A stack of six layers of electrons

Fermions with the Coulomb interaction fill parallel planes, each with density 1/(πr_s²) and a neutralizing background in that plane, with no tunnelling. In Hartree units, we bound the ground-state energy per particle, ε, for d = 8, 20 and 50.

Layer | Height z | Charge | r_s | Flavours | Principal masses
1 | 0 | −1 | 15 | 1 | 0.5, 4.5
2 | d | −1 | 20 | 2 | 1, 4
3 | 2d | −1 | 30 | 2 | 1, 2
4 | 3d | −1 | 15 | 2 | 2
5 | 4d | −1 | 15 | 2 | 0.5
6 | 5d | −1 | 30 | 2 | 0.5, 2.5

Bounds on ε are rounded outwards (lower ones down, upper ones up). Gaps and the trial's gain come from the printed numbers.

A layer with ν flavours has kinetic energy at least t = 1/(ν m r_s²), and its Fermi sea has the exchange energy −8/(3π√ν r_s), with m the masses' geometric mean and exchange reduced by the ellipse. From above, each layer is independently a sea, a polarized sea or a crystal (a polarized determinant of Gaussians on a triangular lattice). Let x be its share of the particles.

Layer | Share x | t | Exchange | Best state | Kinetic | Potential
1 | 16/65 | 0.00296 | −0.0526 | crystal | 0.00855 | −0.06495
2 | 9/65 | 0.000625 | −0.0291 | crystal | 0.00433 | −0.05139
3 | 4/65 | 0.000393 | −0.0199 | crystal | 0.00273 | −0.03470
4 | 16/65 | 0.00111 | −0.0400 | crystal | 0.00615 | −0.06852
5 | 16/65 | 0.00444 | −0.0400 | crystal | 0.01276 | −0.06289
6 | 4/65 | 0.000497 | −0.0192 | crystal | 0.00316 | −0.03377
So Σxt = 0.00224 and ε ≤ −0.0519.

From below (Onsager, Lieb–Narnhofer), smear each charge of layer i, and its background, over a ball of radius Rᵢ, and let zᵢⱼ be the layers' distances. By Newton's theorem that can only lower repulsion. The smeared energy is positive, once the self-energies 3x/(5R) are added. A sheet's potential is −2πn|z|, so unsmearing the backgrounds costs xᵢ⟨|zᵢⱼ + h − h′| − zᵢⱼ⟩/r_s,j² for each ordered pair of layers, h and h′ being heights in their balls. Within a layer that's 18xR/(35r_s²). For hollow shells 3/5 and 18/35 become 1/2 and 2/3.

d = 8 | 1 | 2 | 3 | 4 | 5 | 6
R | 13.6 | 13.3 | 13.2 | 12 | 12.2 | 15.1
R/r_s | 0.91 | 0.67 | 0.44 | 0.80 | 0.81 | 0.50
self-energy | 0.01086 | 0.00625 | 0.00280 | 0.01231 | 0.01211 | 0.00245
own background | 0.00765 | 0.00237 | 0.00046 | 0.00675 | 0.00686 | 0.00053
The overlap 4–5 (12 + 12.2 > 8) costs 0.00255, 1–2 (13.6 + 13.3 > 8) costs 0.00197, 5–6 (12.2 + 15.1 > 8) costs 0.00092, 3–4 (13.2 + 12 > 8) costs 0.00072 and 2–3 (13.3 + 13.2 > 8) costs 0.00047. The remaining overlaps 1–3, 1–4, 2–4, 2–5, 3–5, 3–6 and 4–6 together cost 0.00029. So ε ≥ 0.00224 − 0.04678 − 0.02462 − 0.00692, which certifies −0.0761.

d = 20 | 1 | 2 | 3 | 4 | 5 | 6
R | 15.6 | 18.3 | 20.6 | 15.2 | 15.2 | 22.5
R/r_s | 1.0 | 0.92 | 0.69 | 1.0 | 1.0 | 0.75
self-energy | 0.00947 | 0.00454 | 0.00179 | 0.00972 | 0.00972 | 0.00164
own background | 0.00878 | 0.00326 | 0.00072 | 0.00855 | 0.00855 | 0.00079
The overlap 1–2 (15.6 + 18.3 > 20) costs 0.00022, 5–6 (15.2 + 22.5 > 20) costs 0.00021, 3–4 (20.6 + 15.2 > 20) costs 0.00015, 4–5 (15.2 + 15.2 > 20) costs 0.00015 and 2–3 (18.3 + 20.6 > 20) costs 0.00014. So ε ≥ 0.00224 − 0.03688 − 0.03065 − 0.00087, which certifies −0.0662.

d = 50 | 1 | 2 | 3 | 4 | 5 | 6
R | 16.2 | 21.6 | 32.4 | 16.2 | 16.2 | 32.4
R/r_s | 1.1 | 1.1 | 1.1 | 1.1 | 1.1 | 1.1
self-energy | 0.00912 | 0.00385 | 0.00114 | 0.00912 | 0.00912 | 0.00114
own background | 0.00911 | 0.00385 | 0.00114 | 0.00911 | 0.00911 | 0.00114
The overlap 2–3 costs less than 0.00001. So ε ≥ 0.00224 − 0.03349 − 0.03346 − 0.00001, which certifies −0.0648.

ε ≥ | d = 8 | d = 20 | d = 50
equal shells | −0.0800 (R = 10.2) | −0.0694 (R = 13) | −0.0687 (R = 14.1)
unequal shells | −0.0797 | −0.0688 | −0.0674
unequal balls | −0.0761 | −0.0662 | −0.0648
best gap/0.0541, the trial's gain over Σxt | 45% | 26% | 24%